Boundary terms in a cluster bound for the Hubbard model on a chain with four-rings and five sites per cell at n = 1

Spin-½ electrons move on an infinite one-dimensional lattice with sites A, B, C, D and E in each cell. Each cell's bonds, with the far end's cell offset in brackets, are of four types:
  α: A–B, A–E
  β: B–C, C–E
  γ: C–D
  δ: A–B(1), E–A(1)
Coordination numbers are 4 for A, 3 for B, C and E, and 1 for D.

  H = −Σ_bonds t T_ij + Σ_sites (U/2) q_i²,

with T_ij = Σ_σ (c†_iσ c_jσ + h.c.) and q_i = n_i − 1. Here t = 1 and U = 8. There is n = 1 electron per site, and e is the ground-state energy per site.

Take the clusters I = A0 C0 E0 A1 and II = B0 C0 D0 E0, with sites numbered 1 to 4 in that order. Sites are named by position, so B1 is site B of cell 1. Which equalities between the means of equivalent operators raise their lower bound on e most, starting from equal weights?

Bounds are rounded outwards (lower ones down, upper ones up). Gaps and percentages come from the printed numbers.

Averaging a ground state over the lattice's symmetries keeps its energy and gives equivalent terms equal means. The equivalent sites are B ~ E. So if a cluster operator h has the same total coefficient, for each type of term, as one cell of H, then 5e = ⟨h⟩, which is at least the lowest level λ of h over all sectors of particle number and Sᶻ. Particle–hole symmetry makes a chemical potential unnecessary. A cluster's means refer to the lowest state of h, or to a mixture if there are several. Cluster I has the bonds α 13, β 23, δ 34. Cluster II has the bonds β 12 24, γ 23. Equal weights on all their symmetric copies give
  h on I = −2(T_13 + T_34) − T_23 + 2(q_1² + q_4²) + 4 q_3² + (8/3) q_2²,
  h on II = −0.5(T_12 + T_24) − T_23 + 2(q_1² + q_4²) + (4/3) q_2² + 4 q_3²,
and, adding the two λ, e ≥ −0.8174. The largest sector has 36 states. Some of the means that should agree are (uncertified)
  q_3² in I 0.276, q_1² in II 0.031;
  q_2² in I 0.032, q_2² in II 0.141;
  T_23 in I 0.411, T_12 in II 0.464.

Upper bounds come from trial states. Uncorrelated sites, filled at random so as to minimize just the on-site terms, have energy 0. A Hartree–Fock state (local spins up to 0.48, a net spin of 0.10 per site) gives e ≤ −0.3334. Matrix-product states of bond dimension 16, 40 and 100 give e ≤ −0.3874, −0.3947 and −0.3952, the last with Sᶻ = 1/2 per cell. A gap is the distance from a lower bound to −0.3952, relative to the energy 0.3952 gained over the uncorrelated sites.

If operators F and G are equivalent in the lattice, a multiple of F − G may be added to h, and the best one forces ⟨F⟩ = ⟨G⟩. Below, operators are averaged over the permutations generated by (1 4) in II. We write S_i for the spin at i, P_ij = c†_i↑ c†_i↓ c_j↓ c_j↑ + h.c. and Y_ij = Σ_σ (c†_iσ c_jσ + h.c.)(n_i,−σ − n_j,−σ)². For the five types of operator whose means disagree most, among simple ones on up to three orbitals, imposing just the most violated relation gives
  q_3² in I − q_1² in II, with mean 0.245: e ≥ −0.7048;
  Y_12 in II − Y_23 in I, with mean 0.130: e ≥ −0.8157;
  q_2² in II − q_2² in I, with mean 0.109: e ≥ −0.7930;
  S_2·S_3 in I − S_1·S_2 in II, with mean 0.089: e ≥ −0.8157;
  T_12 in II − T_23 in I, with mean 0.053: e ≥ −0.8172.
Each step below makes such trials and keeps the best, reoptimizing all coefficients. An arrow is a translation, and ~ another symmetry.
step | F | G | their sites | ⟨F⟩, ⟨G⟩ before | both after | lower bound | its rise as a share of the starting gap
1 | q_3² in I | q_1² in II | E0 ~ B0 | 0.276, 0.031 | 0.176 | −0.7048 | 27%
2 | q_2² in II | q_2² in I | C0 → C0 | 0.270, 0.023 | 0.104 | −0.6310 | 17%
3 | S_2·S_3 in I | S_1·S_2 in II | C0 E0 ~ B0 C0 | −0.143, −0.239 | −0.173 | −0.6294 | 0.4%
4 | T_23 in I | T_12 in II | C0 E0 ~ B0 C0 | 0.569, 0.542 | 0.557 | −0.6294 | 0%
5 | P_12 in II | P_23 in I | B0 C0 ~ C0 E0 | 0.031, 0.028 | 0.031 | −0.6288 | 0.1%

At step 2 the largest mismatch, 0.708 between T_12 in II and T_23 in I, would have gained 0.0374, against 0.0738 for the one kept. Steps 3 and 5 bring in operators that h did not contain. Rounded to three decimals, the final certificate adds to h
  3.945(q_3² in I − q_1² in II) + 2.749(q_2² in II − q_2² in I) + 0.292(S_2·S_3 in I − S_1·S_2 in II) + 0.206(T_23 in I − T_12 in II) + 1.733(P_12 in II − P_23 in I).
With 0, 1, 2, … electrons the lowest levels are about 11.86, 2.73, −1.02, −2.456, −2.456, −2.456, −1.02, 2.73, 11.86 on I; 8.14, 3.02, −0.59, −0.678, −0.688, −0.678, −0.59, 3.02, 8.14 on II. The proved minima give e ≥ [−2.4561 − 0.6877]/5 ≥ −0.6288.

Optimizing the weights of H's terms imposes 4 relations and gives −0.6307. Whole families, with X_ij = Σ_σ (c†_iσ c_jσ + h.c.)(n_i,−σ − ½), add to that:
family | more relations | lower bound | share of that gap closed
+ S_i·S_j | 1 | −0.6294 | 0.6%
+ Y_ij | 1 | −0.6295 | 0.5%
+ the families on up to two orbitals together | 6 | −0.6285 | 0.9%
The single families' largest mismatches at the optimized weights are S_2·S_3 in I −0.152 against S_1·S_2 in II −0.226; Y_12 in II 0.445 against Y_23 in I 0.404.
The families q_i q_j, P_ij, X_ij and q_i² q_j², with four relations in all, gain next to nothing alone and have no row. The last row took 0.1 s from a warm start, and the five chosen relations reach 99.8% of its gain over their starting point.

The gap 0.2333 of the best bound splits among the terms of H by the difference of their uncertified means:
term | coefficient per site | mean in the bound | in the best trial state | part of the gap
q_i² on A | 0.8 | 0.12072 | 0.10999 | −0.009
q_i² on B and E | 1.6 | 0.18174 | 0.08515 | −0.155
q_i² on C | 0.8 | 0.10235 | 0.09563 | −0.005
q_i² on D | 0.8 | 0.04984 | 0.04365 | −0.005
T_ij on α bonds | −0.4 | 0.95616 | 0.47587 | 0.192
T_ij on β bonds | −0.4 | 0.56067 | 0.48721 | 0.029
T_ij on γ bonds | −0.2 | 0.74187 | 0.70375 | 0.008
T_ij on δ bonds | −0.4 | 0.95616 | 0.51234 | 0.178

Result: −0.6285 ≤ e ≤ −0.3952, a gap of 59%. The lower bound comes from adding the families on up to two orbitals together, by a separate certificate that is not shown. The best mean-field energy found, −0.3334, is too high by 0.0618 to 0.2951.